The spin of six strongly repelling electrons on a seven-site cluster with 11 bonds

The seven sites have one orbital each, and the 11 bonds are 1–2–…–7, 1–5, 2–5, 2–7, 4–6 and 4–7. The Hamiltonian is H = −Σ tᵢⱼhᵢⱼ + U Σ nᵢ↑nᵢ↓, where hᵢⱼ = Σσ (c†ᵢσ cⱼσ + h.c.) hops along a bond. The hopping tᵢⱼ is −1.5 on 1–2, and −1 on the other bonds.

This finite Hubbard model holds six electrons, and E(S) is its lowest energy with total spin S. Which spin does the ground state have at large U, and from which U on can that be proved?

Each U that suffices for the proof is rounded up, as are bounds marked ≤, and any U up to which a trial state wins is rounded down. Ratios and percentages come from the printed numbers.

The one-electron levels are −2.56895, −1.51649, −1.25189, 0, 0.48295, 1.42276 and 3.43162. The fully polarized state fills the lowest six, for an energy of −3.4316 at any U. There is one hole, and the product of the matrix elements −t is positive around every loop, so Nagaoka's theorem puts that state among the lowest at U = ∞. Let T be the hopping, P project on states with no doubly occupied site, and Q = 1 − P. At U = ∞ only PTP is left.

S | multiplets in P | in Q | lowest of T | lowest of PTP
0 | 35 | 455 | −10.6747 | −3.0652
1 | 63 | 525 | −9.4228 | −3.2046
2 | 35 | 105 | −7.4233 | −3.3304
3 | 7 | 0 | −3.4316 | −3.4316

The septet wins at U = ∞, and since that state feels no repulsion, its energy E* ≈ −3.4316 is an upper bound at every U. For another spin, let γ be the height of PTP above E*, and κ the depth of T below E*, so that Q(H − E*)Q ≥ U − κ. With B = QTP, the Schur complement shows that this spin lies above E* once U > κ + ‖B(PTP − E*)⁻¹B†‖, and more crudely once U > κ + ‖B‖²/γ. For S = 2 the crude value is about 3.9917 + 16.64/0.1012. Keeping all of QHQ gives the exact U at which the spin passes E*. Each value is rounded up and verified (0.2 s in all), and covers every larger U.

S | κ | γ | ‖B‖² | U that suffices: crude | with the resolvent | with all of QHQ
0 | 7.2431 | 0.3664 | 26.74 | 80.3 | 44.8 | 36.9
1 | 5.9912 | 0.2270 | 26.24 | 122 | 49.9 | 43.3
2 | 3.9917 | 0.1012 | 16.64 | 169 | 52.2 | 47.2

So the ground state is a septet for every U ≥ 47.2. The crude test asks for 3.6 times that, and the resolvent for 1.11 times. Trial states show where full polarization fails. Moving the top electron to the lowest orbital with its spin reversed gains 3.9917, and costs U times the double occupancy Σ⟨nᵢ↑⟩⟨nᵢ↓⟩ = 0.5842×0.0364 + 0.5832×0.3221 + 0.9364×0.1404 + 0.6418×0.1562 + 0.7873×0.1306 + 0.6786×0.0245 + 0.7886×0.1898 ≈ 0.710. A Gutzwiller factor g on the doubly occupied amplitudes trades one for the other.

g | ⟨T⟩ − E* ≤ | double occupancy ≤ | beats E* for U <
1 | −3.9917 | 0.70999 | 5.62
0.7 | −3.7951 | 0.54537 | 6.95
0.5 | −3.2465 | 0.37966 | 8.55
0.3 | −2.0623 | 0.18055 | 11.42
0.2 | −1.1907 | 0.08919 | 13.35
0.1 | −0.1925 | 0.02390 | 8.05
0.05 | 0.3186 | 0.00609 | never

The best state with one reversed spin beats E* up to U = 47.1. The threshold for full polarization therefore lies between 47.1 and 47.2. The table's best Gutzwiller state gets to 28% of the latter. Uncertified values of E(S) − E*, for the spins that depend on U, are:

U | S = 0 | S = 1 | S = 2
1 | −5.959 | −4.929 | −3.322
2 | −4.888 | −4.047 | −2.741
5 | −2.793 | −2.323 | −1.545
10 | −1.318 | −1.093 | −0.688
20 | −0.404 | −0.358 | −0.185
50 | 0.110 | 0.036 | 0.006
100 | 0.246 | 0.137 | 0.055

Other electron numbers N < 7 go the same way.

N | E* | other S | κ | γ | ‖B‖² | U with the resolvent | with all of QHQ
2 | −4.1458 (S = 0) | 1 | −0.0604 | 0.0604 | 0.00 | 0 | 0
3 | −5.3373 (S = 3/2) | 1/2 | 1.3171 | 0.0454 | 17.37 | 98.6 | 93.6
4 | −5.7552 (S = 1) | 0 | 2.4157 | 0.0138 | 25.37 | 532 | 527
4 | the same | 2 | −0.4179 | 0.4179 | 0.00 | 0 | 0
5 | −5.1127 (S = 1/2) | 3/2 | 2.7936 | 0.0604 | 17.87 | 104 | 98.8
5 | the same | 5/2 | −0.2583 | 0.2583 | 0.00 | 0 | 0